N-representability conditions beyond T1 and T2: 5 electrons in 5 orbitals of the radical B[NH]

The radical BH₃N (SMILES B[NH]). It lies in the xy plane. Bond lengths in Å: B–N 1.31; B–H3 1.18. We keep 5 electrons in 5 localized ROHF/6-31G* orbitals of the doublet, and freeze the other 10. Filled in the mean field: 1 = σ(B–H3), 2 = πz(B–N). Half filled: 3 = p(N). Empty: 4 = πz*(B–N), 5 = σ*(B–H3).

H = Σ h_pq E_pq + ½ Σ (pq|rs)(E_pq E_rs − δ_qr E_ps), where E_pq = a_p†a_q + b_p†b_q, and a and b annihilate up and down electrons. Our bounds are for this finite model, defined by these rounded integrals, with h_pq = h_qp, (pq|rs) = (qp|rs) = (rs|pq) and all others zero. All energies are in millihartree.
h11 = −2026, h22 = −2132, h33 = −2100, h44 = −1610, h55 = −1204, h13 = −83, h15 = −73, h24 = 127, h35 = 39
(11|11) = 622, (11|22) = 288, (11|33) = 283, (11|44) = 391, (11|55) = 582, (22|22) = 579, (22|33) = 539, (22|44) = 411, (22|55) = 309, (33|33) = 635, (33|44) = 377, (33|55) = 302, (44|44) = 461, (44|55) = 406, (55|55) = 590
(12|12) = 5, (13|13) = 20, (14|14) = 29, (15|15) = 133, (23|23) = 28, (24|24) = 88, (25|25) = 5, (34|34) = 9, (35|35) = 19, (45|45) = 27
(11|13) = −56, (11|15) = −42, (11|24) = 49, (11|35) = 35, (22|13) = 44, (22|15) = 42, (22|24) = −108, (22|35) = −44, (33|13) = 55, (33|15) = 27, (33|24) = −115, (33|35) = −61, (44|13) = 6, (44|15) = 69, (44|24) = 17, (44|35) = −10, (55|13) = −46, (55|15) = −41, (55|24) = 47, (55|35) = 34
(12|14) = 10, (12|23) = 4, (12|25) = 3, (12|34) = −3, (12|45) = 9, (13|15) = 23, (13|24) = −22, (13|35) = −15, (14|23) = −1, (14|25) = 9, (14|34) = −2, (14|45) = 24, (15|24) = 16, (15|35) = −24, (23|25) = −3, (23|34) = −14, (23|45) = 3, (24|35) = 25, (25|34) = 1, (25|45) = 9, (34|45) = −4

We want a narrow window on the energy E of the lowest doublet. What should we reach for if even the three-index conditions T1 and T2 aren't enough? The variational 2-RDM (two-electron reduced density matrix) lower bound, or bootstrap, is a semidefinite program. Its unknowns are the one- and two-body moments (expectation values), and it minimizes ⟨H⟩ under conditions that the true state meets. The moments that it finds, the minimizer, need not be those of any state. They can be taken real, and averaged over spin rotations and the changes of orbitals' signs that leave H unchanged. For an open shell, averaging over rotations makes the program smaller but the bound weaker. We start with the sum rules ⟨N⟩ = 5, ⟨E_pq N⟩ = 5⟨E_pq⟩ and ⟨S²⟩ = ¾, and with ⟨O†O⟩ ≥ 0 for every O that removes two electrons (the P condition), adds two (Q) or moves one (G). Once we have added the three-index conditions, we set a target for the gap. At each step we try several further conditions, and keep the cheapest that meets the target, or else the cheapest that gains at least half as much as the best.

For orbital 1, say, n1 = E11, m1 = 2 − n1, S1 is its spin, and z1, s1 and d1 project on zero, single and double occupation. A configuration lists the number of electrons in each orbital. The upper bound comes from a trial state, here the lowest doublet eigenvector, at −6501.841. Its main configurations, with their weights rounded down, are 22100 97.2%, 20120 0.89%, 02102 0.57%, 21110 0.53%, 11210 0.29%, 12200 0.14%. Numbers are computed in floating point unless they are called proved. Proved bounds are rounded outwards. Unproved energies and gains can be off by 1 in their last digit, as we round them so that they add up. Working uses the printed numbers, an expectation value given without working uses the unrounded moments, and a 0 may be a small number rounded.

P, Q and G give −6508.879, which leaves a gap of 7.038. We show a few of the moments, rounded, in units of 10⁻⁴. We mostly pick ones that differ a lot from the trial state's, or that a test below depends on.
moment | meaning | trial state | minimizer
m2 | holes in πz(B–N) | 276 | 421
z1 | σ(B–H3) empty | 70 | 107
m1m2 | holes in σ(B–H3) times holes in πz(B–N) | 41 | 268
m1n5 | holes in σ(B–H3) times electrons in σ*(B–H3) | 266 | 373
S1·S4 | spin correlation of σ(B–H3) and πz*(B–N) | 1 | 20
E42² | a pair from πz(B–N) to πz*(B–N) | −1886 | −2194
E51² | a pair from σ(B–H3) to σ*(B–H3) | −1517 | −1749
Against the trial state, the minimizer changes the terms of H that move no electrons by +7.58. Among the others, it saves most on moving a pair from σ(B–H3) to σ*(B–H3) (−3.09), then a pair from πz(B–N) to πz*(B–N) (−2.72), then two electrons from πz(B–N) and p(N) to πz*(B–N) and σ*(B–H3) (−2.67).

Erdahl's T1 condition is ⟨O†O + OO†⟩ ≥ 0 for any sum O of products of three annihilators. The three-body terms cancel. T2 is like T1, but for products of a creator followed by two annihilators. The negative eigenvalues of the whole T1 matrix, over spin orbitals, add up to −1059 in those units, with most weight on products of the orbitals 145 (30%), 135 (11%), 234 (10%) and 233 (9%). Those of T2 add up to −4122, led by 2†15 (10%), 1†14 (6%), 4†24 (5%) and 1†12 (5%).

To find the numbered tests, we scan thousands of simple inequalities at the minimizer, and pick a few that it breaks, favouring short ones with a large estimated gain.

(1) The spin of πz*(B–N) can couple to σ(B–H3) only while that holds one electron, and S1·S4 is −¾ in a singlet and ¼ in a triplet. So S1·S4 ≤ ¼ s1.
⟨¼ s1 − S1·S4⟩ = ¼(42) − 20 = −9.5, which is impossible. The trial state gives 14.6.

(2) An odd number of electrons in σ(B–H3), πz(B–N) and σ*(B–H3) leaves a net spin. With Y = m1 − m2 − n5 + 1 and T = S1 + S2 − S5, Y + 2Tz is odd, so its square is at least 1, and averaging over rotations gives 3Y² + 4T² ≥ 3.
⟨Y²⟩ = ⟨1 + 3 m1 − m2 − n5 + 2 z1 + 2 z2 + 2 d5 − 2 m1m2 − 2 m1n5 + 2 m2n5⟩ = 10000 + 3(256) − 421 − 190 + 2(107) + 2(132) + 2(84) − 2(268) − 2(373) + 2(93) = 9707
⟨T²⟩ = ⟨¾ s1 + ¾ s2 + ¾ s5 + 2 S1·S2 − 2 S1·S5 − 2 S2·S5⟩ = ¾(42) + ¾(158) + ¾(23) + 2(−28) − 2(−1) − 2(11) ≈ 91
⟨3Y² + 4T² − 3⟩ = 3(9707) + 4(91) − 30000 = −515, which is impossible. The trial state gives 600.

T2′ extends T2 by letting each of its two squares add its own single annihilators, on any of the same orbitals, to O.
Adding all of T1, which costs 875, leaves 2.466. Adding all of T2′ as well, which costs 10455, leaves 0.263.

Step 1. Together they give −6502.104, which leaves a gap of 0.263. We set a target of 0.03.
moment | meaning | trial state | minimizer
m2 | holes in πz(B–N) | 276 | 292
S2·S3 | spin correlation of πz(B–N) and p(N) | 7 | 12
S3·S4 | spin correlation of p(N) and πz*(B–N) | −39 | −50
E42 | an electron from πz(B–N) to πz*(B–N) | 618 | 623
E42E53 | electrons from πz(B–N) to πz*(B–N) and from p(N) to σ*(B–H3) | −279 | −311
Against the trial state, the minimizer changes the terms of H that move no electrons by +0.666. Among the others, it saves most on moving an electron from πz(B–N) to πz*(B–N) (−0.292), then two electrons from πz(B–N) and p(N) to πz*(B–N) and σ*(B–H3) (−0.158), then an electron from σ(B–H3) to p(N) (−0.118).

We can ask that a few orbitals have a positive reduced density matrix, with only the electron numbers and spins that the other orbitals can complete. Its higher moments are new unknowns, shared with any other condition on those orbitals. Three-positivity is ⟨O†O⟩ ≥ 0 for every O with terms of degree one and three, with the three-body moments as new unknowns.
A condition's cost is its number of Lagrange multipliers: one for an equation or inequality, and r(r + 1)/2 for each spin block with r rows, which makes 1000 for P, Q and G. Its least eigenvalue is that of its matrix at the current minimizer, in the moments' units, with a row for each distinct product of operators. Its gain is the rise in the bound when we add it and solve again. A density matrix has a row for each allowed state. Higher moments are chosen to make the least eigenvalue as large as possible, even where kept conditions share them.
To search for good orbitals for a type and size of condition, we find its least eigenvalue on up to 20 sets, and try those where it is lowest.
condition | cost | least eigenvalue | gain
density matrix of {2,3,4} | 103 | −0.11 | 0.006
density matrix of {1,2,3,4} | 750 | −0.12 | 0.020
density matrix of {1,2,4,5} | 750 | −0.07 | 0.063
density matrix of {2,3,4,5} | 750 | −0.12 | 0.111
density matrices of all triples | 1030 | −0.13 | 0.012
three-positivity on {2,3,4,5} | 5732 | −1.4 | 0.017
We keep the density matrix of {2,3,4,5}, and the gap falls to 0.152.

Step 2. The unit is now 10⁻⁵.
moment | meaning | trial state | minimizer
S1·S3 | spin correlation of σ(B–H3) and p(N) | −49 | −82
S1·S4 | spin correlation of σ(B–H3) and πz*(B–N) | 6 | 17
S3·S5 | spin correlation of p(N) and σ*(B–H3) | −35 | −50
E31 | an electron from σ(B–H3) to p(N) | 4288 | 4234
E42² | a pair from πz(B–N) to πz*(B–N) | −18859 | −18962

The Brillouin conditions are ⟨[H, E_pq]⟩ = 0, which holds in any eigenstate.
condition | cost | least eigenvalue | gain
Brillouin conditions | 10 | – | 0.002
density matrix of {1,3,5} | 103 | −0.13 | 0.007
density matrix of {1,2,3,4} | 750 | −0.17 | 0.034
density matrix of {1,2,4,5} | 750 | −0.42 | 0.039
density matrix of {1,3,4,5} | 750 | −0.27 | 0.058
three-positivity on {1,3,4,5} | 5732 | −1.5 | 0.014
The last addition has raised the gain of the density matrix of {1,2,3,4} from 0.020 to 0.034. We keep the density matrix of {1,3,4,5}, and the gap falls to 0.094.

Step 3.
moment | meaning | trial state | minimizer
m2 | holes in πz(B–N) | 2762 | 2802
S1·S3 | spin correlation of σ(B–H3) and p(N) | −49 | −57
S2·S4 | spin correlation of πz(B–N) and πz*(B–N) | −348 | −332
E31 | an electron from σ(B–H3) to p(N) | 4288 | 4240
E42² | a pair from πz(B–N) to πz*(B–N) | −18859 | −18933

condition | cost | least eigenvalue | gain
density matrix of {1,2,4} | 103 | 0.27 | 0.003
density matrix of {1,2,3,4} | 750 | −0.10 | 0.061
density matrix of {1,2,3,5} | 750 | 0.02 | 0.007
density matrix of {1,2,4,5} | 750 | −0.14 | 0.041
three-positivity on {1,2,3,5} | 5732 | 0.48 | 0.000
The last addition has raised the gain of the density matrix of {1,2,3,4} from 0.034 to 0.061. We keep the density matrix of {1,2,3,4}, and the gap falls to 0.033.

Step 4.
moment | meaning | trial state | minimizer
S1·S2 | spin correlation of σ(B–H3) and πz(B–N) | −40 | −33
S2·S5 | spin correlation of πz(B–N) and σ*(B–H3) | 8 | 4
S4·S5 | spin correlation of πz*(B–N) and σ*(B–H3) | −43 | −37
E42E13 | electrons from πz(B–N) to πz*(B–N) and from p(N) to σ(B–H3) | −538 | −488
E51E42 | electrons from σ(B–H3) to σ*(B–H3) and from πz(B–N) to πz*(B–N) | −2858 | −2969
Against the trial state, the minimizer changes the terms of H that move no electrons by +0.094. Among the others, it saves most on moving two electrons from σ(B–H3) and πz(B–N) to πz*(B–N) and σ*(B–H3) (−0.026), then two electrons from πz(B–N) and p(N) to σ(B–H3) and πz*(B–N) (−0.021), then an electron from p(N) to σ*(B–H3) (−0.019).

condition | cost | least eigenvalue | gain
density matrix of {1,2,5} | 103 | 1.6 | 0.000
density matrix of {1,2,3,5} | 750 | 0.02 | 0.004
density matrix of {1,2,4,5} | 750 | −0.18 | 0.032
three-positivity on {1,2,4,5} | 5732 | 0.29 | 0.010
We keep the density matrix of {1,2,4,5}, and the gap falls to 0.001.

These four additions cost 3000, and meet the target. Leaving out each addition in turn would lose 0.094, 0.079, 0.052 and 0.032. With our additions but without T2′, the gap would be 0.004. For the member of the multiplet with Sz = S, which S₊ annihilates, instead of the average over rotations, P, Q, G, T1 and T2′ alone would leave 0.005.

For the conditions that we kept, the Lagrange multipliers write H as a constant plus terms with nonnegative expectation values (a sum-of-squares certificate, too long to print). Rounding them and the trial state, checking in exact arithmetic and rounding the result outwards proves −6501.842 ≤ E ≤ −6501.840.
Evaluating the certificate in the trial state shows where the remaining gap is, rounded so as to add up: 0.001 in all of T2′. The other conditions have under 0.001 each.